A massless particle in the log-cosh potential: local-energy bounds for a nonlocal operator

In the continuum in three dimensions (ħ = c = 1), H = |p| + V(r), where |p| = √(−∇²) and V = 0.5 ln(cosh(r)). Bound the lowest level E for ℓ = 0, ℓ = 1 and ℓ = 3. Gaps are relative to the kinetic energy.

Bounds are rounded outwards (lower ones down, upper ones up). Gaps come from the printed numbers.

Dividing out r^ℓ turns each sector into the radial problem in D = 3 + 2ℓ dimensions. The kernel of |p| is negative off the diagonal, so Barta's inequality survives: E ≥ inf L, with L = V + (|p|ψ)/ψ, for any positive ψ. Take ψ = z^h Q(z), with z = a²/(a² + r²), h = (D + 1)/2 and a polynomial Q. Since z^h is the Poisson kernel, |p| acts on it by a derivative in a, and further derivatives give |p|z^(h+j) = z^h Tⱼ(z)/a, with T₀ = 2hz − 1 and Tⱼ₊₁ = Tⱼ + [Tⱼ/2 − (1 − z)(hTⱼ + zTⱼ′)]/(h + j). For each number of terms, a is chosen anew and linear programs choose Q, which is rounded to integers, and interval arithmetic proves each infimum. The tables show L at a few radii, the Ritz upper bound from the same functions, and the gap between the two bounds.

For ℓ = 0, D = 3, and the recursion starts with T₀ = −1 + 4z, T₁ = −1/4 − 2z + 6z², T₂ = −1/8 − z/2 − 3z² + 8z³ and T₃ = −5/64 − z/4 − 3z²/4 − 4z³ + 10z⁴.
- a = 2.5 and Q = 1 give L = V + (−2 + 8z)/5 ≥ 1.196, tightest at r ≈ 0.99. This ψ has ⟨|p|⟩ = 3/5 and ⟨V⟩ ≈ 0.74438.
- a = 3 and Q = 1 + 600z give L = V + (−151 − 1196z + 3600z²)/(3Q) ≥ 1.249, tightest at r = 0.
- a = 3 and Q = 1 + 583z + 20z² give L = V + (−597 − 4688z + 13752z² + 640z³)/(12Q) ≥ 1.256, tightest at r ≈ 0 and 1.7.
- a = 2.5 and Q = 1 + 690z − 600z² + 182z³ give L = V + (−3607 − 35888z + 185712z² − 176896z³ + 58240z⁴)/(80Q) ≥ 1.261, tightest at r ≈ 0 and 1.8.
- a = 3 and Q = 82 − 836z + 11236z² − 15329z³ + 9348z⁴ − 2071z⁵ give L ≥ 1.2736, tightest at r ≈ 1.4 and 3.0.
terms | L(0.3) | L(1) | L(2) | L(4) | L(10) | lower | upper | gap | lower bound's time
1 | 1.199 | 1.196 | 1.238 | 1.703 | 4.348 | 1.196 | 1.3444 | 20% | 7 ms
2 | 1.251 | 1.257 | 1.260 | 1.477 | 3.168 | 1.249 | 1.2746 | 3.4% | 90 ms
3 | 1.258 | 1.261 | 1.258 | 1.469 | 3.148 | 1.256 | 1.2745 | 2.5% | 0.1 s
4 | 1.262 | 1.263 | 1.262 | 1.440 | 3.038 | 1.261 | 1.2743 | 1.8% | 0.2 s
6 | 1.27390 | 1.27401 | 1.27399 | 1.27721 | 1.6840 | 1.2736 | 1.273991 | 0.052% | 0.2 s
With up to eight terms Ritz reaches 1.273990, which leaves a gap of 0.052% of the kinetic energy, itself about 0.755.

For ℓ = 1, D = 5, and the recursion starts with T₀ = −1 + 6z, T₁ = −1/6 − 2z + 8z², T₂ = −1/16 − 3z/8 − 3z² + 10z³ and T₃ = −1/32 − 3z/20 − 3z²/5 − 4z³ + 12z⁴.
- a = 2.5 and Q = 1 give L = V + (−2 + 12z)/5 ≥ 1.706, tightest at r ≈ 2.4. This ψ has ⟨|p|⟩ = 1 and ⟨V⟩ ≈ 0.80279.
- a = 3 and Q = 1 + z give L = V + (−7 + 24z + 48z²)/(18Q) ≥ 1.732, tightest at r ≈ 2.1.
- a = 3 and Q = 1 + 2062z − 890z² give L = V + (−6937 − 90822z + 459984z² − 213600z³)/(72Q) ≥ 1.759, tightest at r ≈ 0 and 2.5.
- a = 2.5 and Q = 1 + 2064z − 3054z² + 1359z³ give L = V + (−31455 − 508896z + 3977376z² − 5756160z³ + 2609280z⁴)/(400Q) ≥ 1.769, tightest at r ≈ 1.3 and 2.8.
- a = 4 and Q = 1 + 1314z − 8930z² + 33010z³ − 34584z⁴ + 14061z⁵ give L ≥ 1.7814, tightest at r ≈ 0 and 2.1.
terms | L(0.4) | L(1.2) | L(2.5) | L(5) | L(12) | lower | upper | gap | lower bound's time
1 | 1.979 | 1.847 | 1.707 | 2.233 | 5.353 | 1.706 | 1.8028 | 9.4% | 6 ms
2 | 1.802 | 1.770 | 1.741 | 2.273 | 5.369 | 1.732 | 1.7880 | 5.4% | 80 ms
3 | 1.767 | 1.786 | 1.760 | 2.076 | 4.403 | 1.759 | 1.7834 | 2.4% | 0.2 s
4 | 1.906 | 1.771 | 1.772 | 2.021 | 4.241 | 1.769 | 1.7833 | 1.4% | 0.2 s
6 | 1.7832 | 1.7851 | 1.7821 | 1.7973 | 4.448 | 1.7814 | 1.78303 | 0.16% | 0.3 s
With up to eight terms Ritz reaches 1.78303, which leaves a gap of 0.16% of the kinetic energy, itself about 1.03.

For ℓ = 3, D = 9, and the recursion starts with T₀ = −1 + 10z, T₁ = −1/10 − 2z + 12z², T₂ = −1/40 − z/4 − 3z² + 14z³ and T₃ = −1/112 − z/14 − 3z²/7 − 4z³ + 16z⁴.
- a = 3 and Q = 1 give L = V + (−1 + 10z)/3 ≥ 2.479, tightest at r ≈ 3.3. This ψ has ⟨|p|⟩ = 3/2 and ⟨V⟩ ≈ 1.07812.
- a = 3 and Q = 5 − 3z give L = V + (−47 + 560z − 360z²)/(30Q) ≥ 2.515, tightest at r ≈ 3.1.
- a = 4 and Q = 1 + 3054z + 1299z² give L = V + (−2711 − 51382z + 262008z² + 145488z³)/(32Q) ≥ 2.534, tightest at r ≈ 0 and 2.9.
- a = 3 and Q = 1 + 10501z − 19457z² + 10222z³ give L = V + (−91832 − 2360105z + 25200300z² − 43860040z³ + 22897280z⁴)/(420Q) ≥ 2.547, tightest at r ≈ 1.9 and 3.4.
- a = 4 and Q = 441 − 4890z + 19642z² − 24354z³ + 12884z⁴ − 2088z⁵ give L ≥ 2.562482, tightest at r ≈ 6.0.
terms | L(0.6) | L(1.5) | L(3) | L(8) | L(15) | lower | upper | gap | lower bound's time
1 | 2.957 | 2.761 | 2.488 | 3.731 | 6.948 | 2.479 | 2.5782 | 6.9% | 5 ms
2 | 2.585 | 2.615 | 2.517 | 3.773 | 6.976 | 2.515 | 2.5760 | 4.2% | 70 ms
3 | 2.550 | 2.567 | 2.535 | 3.590 | 6.419 | 2.534 | 2.5638 | 2.1% | 0.1 s
4 | 3.109 | 2.583 | 2.551 | 3.474 | 6.219 | 2.547 | 2.5633 | 1.1% | 0.2 s
6 | 2.56564 | 2.56456 | 2.562823 | 2.923 | 7.225 | 2.562482 | 2.562965 | 0.034% | 0.2 s
With up to eight terms Ritz reaches 2.562960, which leaves a gap of 0.033% of the kinetic energy, itself about 1.44.

The step from ℓ = 0 to ℓ = 1 is between 0.5074 and 0.5095.